Delsarte–Yudin bounds for 51 particles on the sphere S⁶ with the flat-topped repulsion exp(−r⁸)

N = 51 classical particles lie on the unit sphere in ℝ⁷, and r is the chord between two. The energy E sums exp(−r⁸) over all 1275 pairs, and E₀ is its minimum. Particles may coincide.

Bounds are rounded outwards (lower ones down, upper ones up). Gaps and the slack on the trial come from the printed bounds.

Write exp(−r⁸) as f(t), with t = x·y = 1 − r²/2. The zonal polynomials of S⁶ are P₁ = t, P₂ = (7t² − 1)/6, P₃ = (3t³ − t)/2, P₄ = (33t⁴ − 18t² + 1)/16, P₅ = (143t⁵ − 110t³ + 15t)/48, … By the addition theorem, each structure factor S_k = 1 + (2/51) Σ_pairs P_k(t) is a sum of squares. For h = Σ c_k P_k,
E = 1300.5 c₀ − 25.5 h(1) + Σ_pairs (f − h) + 25.5 Σ_(k≥1) c_k S_k,
so E₀ ≥ 1300.5 c₀ − 25.5 h(1) if h ≤ f and c₁, c₂, … ≥ 0. Numerically f = 0.0916 + 0.395 P₁ + 0.732 P₂ + 0.648 P₃ − 0.0273 P₄ − 0.768 P₅ − 0.816 P₆ + … The negative P₄ term rules out h = f.

Linear programs find h, and interval arithmetic proves h ≤ f. The dual optimum (uncertified) gives a particle w partners at each contact point t, and its first negative S_k shows the least degree worth trying next. Up to degree 1 nothing beats h = 0 noticeably.
degree | t (w) with w ≥ 0.01 | f(t) | lower bound | next S_k ≤ −0.002 (k ≤ 14) | seconds
2 | −1 (5.8), 0.108 (44.2) | <10⁻¹², 4×10⁻⁵ | 0.04 | S₃ = −7.1 | 0.04
3 | −0.427 (21.5), 0.287 (28.5) | <10⁻¹², 0.016 | 11.81 | S₄ = −1.1 | 0.04
4 | −1 (0.29), −0.426 (20.3), 0.261 (29.1), 1 (0.34) | <10⁻¹², <10⁻¹², 0.008, 1 | 14.89 | – | 0.05

The best of 300 descents puts the particles on 35 sites, to within r = 0.02: 16 sites holding 2 and 19 sites holding 1. Between sites t runs from −0.549 to 0.318. Its S_k start 0.058, 0.18, 0.093, 0.34, 3.4, 2.4. Its verified energy gives 14.89 ≤ E₀ ≤ 20.98. Relative to the upper bound, the gap is 100% at degree 2, 44% at 3 and 29% at 4.

A short certificate is exactly
h = 0.0309 + 0.158 P₁ + 0.317 P₂ + 0.342 P₃ + 0.152 P₄,
with h ≤ f proved on 16 subintervals. It has h(1) = 0.9999 against f(1) = 1, so E₀ ≥ 14.68. Its slack on the trial is 6.30. From unrounded values, the S_k supply 61.1% of that, including S₁ (3.7%), S₂ (23.7%), S₃ (13.0%) and S₄ (20.7%). The table shares out the rest, assigning the trial's pairs to the nearest local minimum of f − h.
t | P₁, P₂, P₃, P₄ | f | h | pairs | share of slack
−1 | −1, 1, −1, 1 | <10⁻¹² | −0.0001 | 0 | 0%
−0.426 | −0.426, 0.045, 0.097, −0.074 | <10⁻¹² | −0.0001 | 476 | 4.6%
0.261 | 0.261, −0.087, −0.104, −0.005 | 0.0085 | 0.0083 | 783 | 34.3%
1 | 1, 1, 1, 1 | 1.0000 | 0.9999 | 16 | under 0.1%

The same h gives E₀ ≥ 0.01545N² − 0.49995N for every N.
N | lower | trial's sites × occupancy | upper
49 | 12.59 | 14×2 + 21×1 | 19.07
50 | 13.62 | 15×2 + 20×1 | 20.34
51 | 14.68 | 16×2 + 19×1 | 20.98
52 | 15.77 | 19×2 + 14×1 | 23.55
53 | 16.90 | 18×2 + 17×1 | 23.47

Must particles come close? If all pairs have r ≥ r₀, h ≤ f is only needed there, and degree 14 gives E ≥ 17.27 for r₀ = 0.4, E ≥ 18.61 for r₀ = 0.5 and E ≥ 19.97 for r₀ = 0.6. The upper bound isn't exceeded, so this decides nothing.